2 + 3 unequal charges on the sphere S² with the Riesz repulsion 1/r²

5 classical particles lie on the unit sphere in ℝ³: 2 of kind A with charge q = 1 and 3 of kind B with charge q = 3. A pair at chord distance r has the energy qq′ times 1/r². Enclose the lowest total energy E₀.

Bounds are rounded outwards (lower ones down, upper ones up) after allowing for numerical error, which can move even a round value. Gaps come from the printed bounds.

With t = x·y = 1 − r²/2, two unit charges have f(t) = 1/(2 − 2t). The zonal polynomials of S² are P₁ = t, P₂ = (3t² − 1)/2, P₃ = (5t³ − 3t)/2, P₄ = (35t⁴ − 30t² + 3)/8, … By the addition theorem, Σ_ij z_i z_j P_k(t_ij) ≥ 0 for any weights z.

First take z = q. Then any h = Σ c_k P_k ≤ f with c₁, c₂, … ≥ 0 gives E₀ ≥ [121c₀ − 29h(1)]/2, as Σq = 11 and Σq² = 29. That is the Delsarte–Yudin problem for M = 121/29 ≈ 4.172 equal particles. If their low multipoles vanished, a particle's partners would have Σ t^j = M⟨t^j⟩ − 1, with the uniform average ⟨t^j⟩, that is −1, 0.3908, −1, … The best h of degree m touches f at the nodes t of their Gauss or Radau rule, with weights w, and proves 14.5 Σ w f. The table uses the unrounded t and w.
m | t (w) | f(t) | lower bound
1 | −0.315 (3.17) | 0.3802 | 17.487
2 | −1 (0.15), −0.280 (3.02) | 0.2500, 0.3905 | 17.650

A single h touches f at the same t for all pairs, whatever their charges. Instead give pairs of the kinds a and b their own h_ab = c_ab + Σ G_k[a, b] P_k ≤ f. If the matrices G_k are positive semidefinite, each multipole term T_k = ½ Σ_ij q_i q_j G_k[a_i, a_j] P_k(t_ij) is nonnegative, and E is a constant plus Σ_pairs qq′(f − h_ab) + Σ T_k. A certificate of degree 2, checked in interval arithmetic, is
h_AA = 0.62499 + 0.7501 P₁ + 0.3751 P₂
h_AB = 0.58329 + 0.5 P₁ + 0.1667 P₂
h_BB = 0.50919 + 0.3333 P₁ + 0.0741 P₂
The G_k pass an exact positivity test, with determinants 8.3×10⁻⁶, 6.0×10⁻⁶. The constant is qq′c_ab for each pair, less ½q² Σ_k G_k[a, a] for each particle:
E₀ ≥ 1 × 0.62499 + 18 × 0.58329 + 27 × 0.50919 − 1 × 1.1252 − 13.5 × 0.4074 = 18.24724.

Semidefinite programs give the best certificates. The middle columns are the dual optimum's nearest shell with at least 0.05 partners, as t (partners), and are uncertified.
degree | A around A | A around B | B around B | lower bound | seconds
1 | 0.036 (1) | −0.169 (2) | −0.417 (2) | 17.742 | 0.07
2 | −1 (1) | 0 (2) | −0.5 (2) | 18.24999 | 0.1

The best of 800 numerical descents (point group D3h) has its nearest pairs in these ranges (up to four in a row).
pairs | t (partners) | energy of all such pairs
A around A | −1 (1) | 0.25000
A around B | 0 (2) | 9.00000
B around B | −0.5 (2) | 9.00000
So 18.24999 ≤ E₀ ≤ 18.25001. Relative to the upper bound, the gap is 3.3% with a single h of degree 2, and with matrices 2.8% at degree 1 and 0.00011% at 2.